Effective mass along ∇z from the ground state's density, in a tetragonal lattice with space group P4/ncc

In the infinite continuum, H = −∇² + (∇²√ρ)/√ρ has ground state √ρ, where

ρ = 1 − 0.25 C₁ − 0.4 C₂
C₁ = sin 2x cos y sin z − cos x sin 2y sin z
C₂ = sin x sin 2z + sin y sin 2z

The coordinates are the phases of the reciprocal basis vectors, in which ∇² = ∂x² + ∂y² + 1.5∂z². For small k along ∇z the lowest band is φ|k|². Bound φ = m/m*, which is also a mean-field condensate's superfluid fraction at this density.

Bounds are rounded outwards (lower ones down, upper ones up). Percentages come from the printed numbers.

For periodic u, the state √ρ exp(iκ(z + u)) has energy κ²J, where J = ⟨ρ|∇(z + u)|²⟩ is a mean over the cell. The best u is exact to order κ², so φ = min J/1.5. Subdividing the cell proves 0.19 ≤ ρ ≤ 1.81, so φ ≥ 0.19. By Cauchy–Schwarz, any conserved current also gives a lower bound. A uniform one gives φ ≥ 1/⟨1/ρ⟩ ≥ 0.87, and straight streamlines (Leggett) the mean of each line's harmonic mean, φ ≥ 0.89. At fixed z, ρ averages to 1, so no u(z) improves on φ ≤ 1.

Any u has a residual r = ∇·ρ∇(z + u), and correcting it would lower J by exactly ⟨r (−∇·ρ∇)⁻¹ r⟩. Replacing ρ there by its extremes puts the minimum between J − R/0.19 and J − R/1.81, where R = ⟨r (−∇²)⁻¹ r⟩. These 14 waves are needed, with −∇²f = tf:

wave | t | mean square
f₁ = sin 2x cos y cos z − cos x sin 2y cos z | 6.5 | 1/4
f₂ = sin x cos 2z + sin y cos 2z | 7 | 1/2
f₃ = sin 2z | 6 | 1/2
f₄ = sin x sin y sin 2z | 8 | 1/8
f₅ = cos 2x sin 2z + cos 2y sin 2z | 10 | 1/2
f₆ = cos 3x cos y sin z − cos x cos 3y sin z | 11.5 | 1/4
f₇ = sin 3x sin y sin 2z + sin x sin 3y sin 2z | 16 | 1/4
f₈ = cos 4x sin 2z + cos 4y sin 2z | 22 | 1/2
f₉ = cos 3x cos y sin 3z − cos x cos 3y sin 3z | 23.5 | 1/4
f₁₀ = sin 3x sin 3y sin 2z | 24 | 1/8
f₁₁ = sin 4z | 24 | 1/2
f₁₂ = cos 4x cos 2y sin 2z + cos 2x cos 4y sin 2z | 26 | 1/4
f₁₃ = sin x sin y sin 4z | 26 | 1/8
f₁₄ = cos 2x sin 4z + cos 2y sin 4z | 28 | 1/2

∇z·∇C₁ = 1.5 f₁ and ∇z·∇C₂ = 3 f₂. So u = 0 has r = −0.375 f₁ − 1.2 f₂ and R = 0.375²×(1/4)/6.5 + 1.2²×(1/2)/7 ≈ 0.1083, giving 0.620 ≤ φ ≤ 0.961, which gains nothing from below. Next vary u in f₁ and f₂.

−∇·(C₁∇f₁) = (3/4) f₃ − f₄ + (5/8) f₅ − 2 f₇ − (11/8) f₈ − 3 f₁₀ − (13/8) f₁₂
−∇·(C₂∇f₁) = −(11/8) f₆ − (23/8) f₉
−∇·(C₁∇f₂) = (3/2) f₆ − 3 f₉
−∇·(C₂∇f₂) = 6 f₁₁ + 13 f₁₃ − (7/2) f₁₄

With coefficients c₁ and c₂, J = 1.5 + 0.1875 c₁ + 1.2 c₂ + 1.625 c₁² + 3.5 c₂². Near its minimum, u = −0.06 f₁ − 0.17 f₂ has J ≈ 1.3918 and
r = 0.015 f₁ − 0.01 f₂ − 0.01125 f₃ + 0.015 f₄ − 0.009375 f₅ − 0.03075 f₆ + 0.03 f₇ + 0.020625 f₈ + 0.1965 f₉ + 0.045 f₁₀ − 0.408 f₁₁ + 0.024375 f₁₂ − 0.884 f₁₃ + 0.238 f₁₄.
Then R ≈ 0.00874 (its largest parts being 43% from f₁₃, 40% from f₁₁ and 12% from f₁₄), so 0.897 ≤ φ ≤ 0.925. The best u has the symmetry of ∇z·∇ρ, and all such waves up to a cutoff give:

symmetrized waves in u | J/1.5 ≤ | φ ≥ | φ ≤ | width/(1 − φ) | time
5 with t ≤ 7 | 0.928 | 0.896 | 0.925 | 36% | 0.8 ms
11 with t ≤ 13 | 0.928 | 0.896 | 0.925 | 36% | 5 ms
25 with t ≤ 24 | 0.926 | 0.906 | 0.924 | 23% | 1 ms
57 with t ≤ 41 | 0.9213 | 0.9170 | 0.9209 | 4.9% | 1 ms
127 with t ≤ 70 | 0.92035 | 0.91965 | 0.92028 | 0.79% | 7 ms
280 with t ≤ 119 | 0.92019 | 0.92005 | 0.92018 | 0.16% | 10 ms
531 with t ≤ 182.5 | 0.920159 | 0.920133 | 0.920157 | 0.030% | 31 ms

So 1.086771 ≤ m*/m ≤ 1.086800. Second order in ρ − 1 gives 1 − 0.1083/1.5, which is provably too high, by about 9.6% of 1 − φ. Along ∇x, φ lies in [0.9877, 0.9879], so that direction is lighter.

Changing the modulation gives:

ρ | second order | certified φ
1 − 0.125 C₁ − 0.2 C₂ | 0.9820 | [0.9815, 0.9816]
1 − 0.4 C₂ | 0.9314 | [0.9241, 0.9242]
1 − 0.25 C₁ | 0.9964 | [0.9963, 0.9964]